Bounds on ground-state correlations in the Hubbard model on the three-leg ladder at n = 1

Spin-½ electrons move on an infinite one-dimensional lattice with sites A, B and C in each cell. Each cell's bonds, with the far end's cell offset in brackets, are of three types:
  α (legs): A–A(1), C–C(1)
  β (legs): B–B(1)
  γ (rungs): A–B, B–C
Coordination numbers are 3 for A and C, and 4 for B.

  H = −Σ_bonds t T_ij + Σ_sites (U/2) q_i²,

with T_ij = Σ_σ (c†_iσ c_jσ + h.c.) and q_i = n_i − 1. Here t = 1 and U = 10. There is n = 1 electron per site, and e is the ground-state energy per site. What can be proved about ⟨q(B0)²⟩ and ⟨S(B0)·S(B1)⟩, with S_i the spin at i, and about other local means, in any ground state averaged over the translations and point symmetries of H? Sites are named by position, so B1 is site B of cell 1.

Bounds and proved ranges are rounded outwards (lower ends down, upper ends up). Percentages and ratios come from the printed numbers.

Averaging also over spin rotations and the particle–hole symmetry changes none of the means bounded here. The state's expectation values (moments) have the given density, and obey four more kinds of constraint. Minimizing and maximizing a mean over all symmetric moments that do so is a semidefinite program, whose dual certifies the range.

Positivity: ⟨O†O⟩ ≥ 0 for every O on one bond, and for all linear combinations of the following. Operators are taken from windows: those of radius 0 to 5, counted in bonds, around the sites A0 A1 hold 2, 6, 12, 18, 24 and 30 sites. The largest supplies c_i; b_i. That of radius 1 supplies S_i; {n_i, n_i²}; c_i c_i; c†_i c_j; c_i c_j; q_i c_j; S_i c_j; c†_i c_j c_j; S_i S_j; S_i c_l. Here a pair i, j is a bond; l is two bonds from i; b_iσ = (2n_i,−σ − 1)c_iσ. Adjoints and all spin components are included. Positivity is also imposed for all O on the sites A0 B0 A1 B1. These involve 832 moments and give e ≥ −0.4488.

Energy: a ground state lies below every trial state. Uncorrelated sites, filled at random so as to minimize just the on-site terms, have energy 0. A Hartree–Fock state in a doubled cell (local spins up to 0.47, hardly any net spin) gives e ≤ −0.3208. Matrix-product states of bond dimension 16, 40 and 100 give e ≤ −0.3423, −0.3701 and −0.3767. So the moments' energy is held below −0.3767.

Stationarity: ⟨[H, O]⟩ = 0 for every number-conserving O. A search among O of low degree gave 25 independent equations with no new moments, raising the bound to −0.4442. Of four simple examples, the three most violated without stationarity follow. We write P_ij = c†_i↑ c†_i↓ c_j↓ c_j↑ + h.c., X_ij = Σ_σ (c†_iσ c_jσ + h.c.)(n_i,−σ − ½), Y_ij = Σ_σ (c†_iσ c_jσ + h.c.)(n_i,−σ − n_j,−σ)², S_ij = ½ c†_i σ c_j + h.c. (σ being the Pauli matrices) and R_kij = c†_k↑ c†_k↓ (c_i↓ c_j↑ + c_j↓ c_i↑) + h.c.
O = Σ_σ (n_i,−σ − ½) c†_iσ c_jσ − h.c., with i = B2, j = B1, gives after merging equivalent terms
  −1 + 2⟨q(B1)²⟩ + 2⟨X(B2,A1)⟩ − ⟨q(B1) q(B2)⟩ + 4⟨S(B1)·S(B2)⟩ + 2⟨P(B1,B2)⟩ + 5⟨Y(B1,B2)⟩ + ⟨X(B0,B2)⟩ − ⟨q(B2) T(B1,A2)⟩ + 4⟨S(B2)·S(B1,A2)⟩ + 2⟨R(B2,B1,A2)⟩ − 0.5⟨q(B2) T(B1,B3)⟩ + 2⟨S(B2)·S(B1,B3)⟩ + ⟨R(B2,B1,B3)⟩ = 0.
From the best trial state's unrounded means these terms are about −1.0000, 0.1469, 0.0666, 0.0161, −1.1293, 0.0322, 1.7922, 0.0109, 0.0335, −0.0287, 0.0670, 0.0155, −0.0705 and 0.0310, with sum −0.0166. Without stationarity, the moments found at the lowest and highest ⟨q(B0)²⟩ make it −1.87 and 2.40.
O = Σ_σ (n_i,−σ − ½) c†_iσ c_jσ − h.c., with i = B0, j = A0, gives after merging equivalent terms
  −1 + 2⟨q(B0)²⟩ − ⟨q(A0) q(B0)⟩ + 4⟨S(A0)·S(B0)⟩ + 2⟨P(A0,B0)⟩ + 5⟨Y(A0,B0)⟩ + 2⟨X(B1,A0)⟩ − 0.5⟨q(B0) T(A0,C0)⟩ + 2⟨S(B0)·S(A0,C0)⟩ + ⟨R(B0,A0,C0)⟩ − ⟨q(B0) T(A0,B1)⟩ + 4⟨S(B0)·S(A0,B1)⟩ + 2⟨R(B0,A0,B1)⟩ = 0.
From the best trial state's unrounded means these terms are about −1.0000, 0.1469, 0.0179, −1.2829, 0.0357, 1.9687, 0.0666, 0.0176, −0.0785, 0.0352, 0.0335, −0.0287 and 0.0670, with sum −0.0010. Without stationarity, the moments found at the lowest and highest ⟨q(B0)²⟩ make it −1.16 and 0.74.
O = Σ_σ (n_i,−σ − ½) c†_iσ c_jσ − h.c., with i = A0, j = B0, gives after merging equivalent terms
  −1 + 2⟨q(A0)²⟩ − ⟨q(A0) q(B0)⟩ + 4⟨S(A0)·S(B0)⟩ + 2⟨P(A0,B0)⟩ + 5⟨Y(A0,B0)⟩ + ⟨X(A0,C0)⟩ + 2⟨X(A0,B1)⟩ − ⟨q(A0) T(B0,A1)⟩ + 4⟨S(A0)·S(B0,A1)⟩ + 2⟨R(A0,B0,A1)⟩ = 0.
From the best trial state's unrounded means these terms are about −1.00, 0.12, 0.02, −1.28, 0.04, 1.97, 0.01, 0.06, 0.04, −0.05 and 0.07, which cancel to two decimals. Without stationarity, the moments found at the lowest and highest ⟨q(B0)²⟩ make it −0.85 and 0.55.

Stability: the state is a ground state of H − μN for some chemical potential μ, so ⟨O†[H − μN, O]⟩ ≥ 0. This is imposed for linear combinations of one-site operators from the window of radius 1. Particle–hole symmetry allows μ = 0, so they may add or remove particles. For Hermitian O it is the sum rule ⟨[O, [H, O]]⟩ ≥ 0:
  O = q(B0) gives 2⟨T(A0,B0)⟩ + 2⟨T(B0,B1)⟩ ≥ 0.

The table has the proved ranges as constraints are added, and then as some are weakened again.
constraints | ⟨q(B0)²⟩ | ⟨S(B0)·S(B1)⟩ | seconds
single bonds and energy | 0.000 to 0.763 | −0.750 to 0.250 | <0.1
positivity and energy | 0.018 to 0.196 | −0.698 to 0.164 | 4
+ stationarity | 0.032 to 0.159 | −0.644 to 0.152 | 5
+ stability | 0.032 to 0.159 | −0.644 to 0.152 | 5
all four, with the mean-field ceiling −0.3208 | 0.018 to 0.202 | −0.664 to 0.237 | 5
no energy ceiling | 0.000 to 0.244 | −0.669 to 0.250 | 5
no energy ceiling and no stability | 0.000 to 1.000 | −0.678 to 0.250 | 3
For ⟨q(B0)²⟩, stationarity narrows the range by 29%. With no ceiling it is 1.9 times as wide, and there stability cuts 76% of the range. For ⟨S(B0)·S(B1)⟩, stationarity narrows the range by 7.7%. With no ceiling it is 1.2 times as wide.

With all constraints, the proved ranges are these, beside uncertified values.
mean | bonds apart | proved range | best trial state | mean field
⟨q(B0)²⟩ | 0 | 0.032 to 0.159 | 0.073 | 0.070
⟨q(A0)²⟩ | 0 | 0.043 to 0.117 | 0.062 | 0.054
⟨T(A0,B0)⟩ | 1 | 0.146 to 0.673 | 0.418 | 0.367
⟨T(A0,A1)⟩ | 1 | 0.244 to 0.676 | 0.446 | 0.378
⟨T(B0,B1)⟩ | 1 | 0.056 to 0.750 | 0.386 | 0.364
⟨S(B0)·S(B1)⟩ | 1 | −0.644 to 0.152 | −0.282 | −0.228
⟨S(A0)·S(B0)⟩ | 1 | −0.628 to 0.070 | −0.321 | −0.232
⟨S(A0)·S(A1)⟩ | 1 | −0.466 to −0.033 | −0.341 | −0.236
⟨S(A0)·S(B1)⟩ | 2 | −0.191 to 0.227 | 0.183 | 0.219
⟨S(A0)·S(A2)⟩ | 2 | −0.474 to 0.235 | 0.155 | 0.223
⟨q(A0) q(B0)⟩ | 1 | −0.052 to 0.016 | −0.018 | −0.017
⟨q(B0) q(B1)⟩ | 1 | −0.085 to 0.044 | −0.016 | −0.017
⟨q(A0) q(A1)⟩ | 1 | −0.054 to 0.007 | −0.020 | −0.018
⟨q(A0) q(B1)⟩ | 2 | −0.042 to 0.040 | −0.001 | −0.001
⟨P(A0,A1)⟩ | 1 | −0.002 to 0.047 | 0.020 | 0.018
⟨P(A0,B0)⟩ | 1 | −0.010 to 0.047 | 0.018 | 0.017

The sign of the spin correlation is antiferromagnetic for ⟨S(A0)·S(A1)⟩, and left open for ⟨S(B0)·S(B1)⟩, ⟨S(A0)·S(B0)⟩, ⟨S(A0)·S(B1)⟩ and ⟨S(A0)·S(A2)⟩. The ranges exclude none of the mean-field values. The energy itself is known to 18% of the 0.3767 gained over the uncorrelated sites: −0.4442 ≤ e ≤ −0.3767.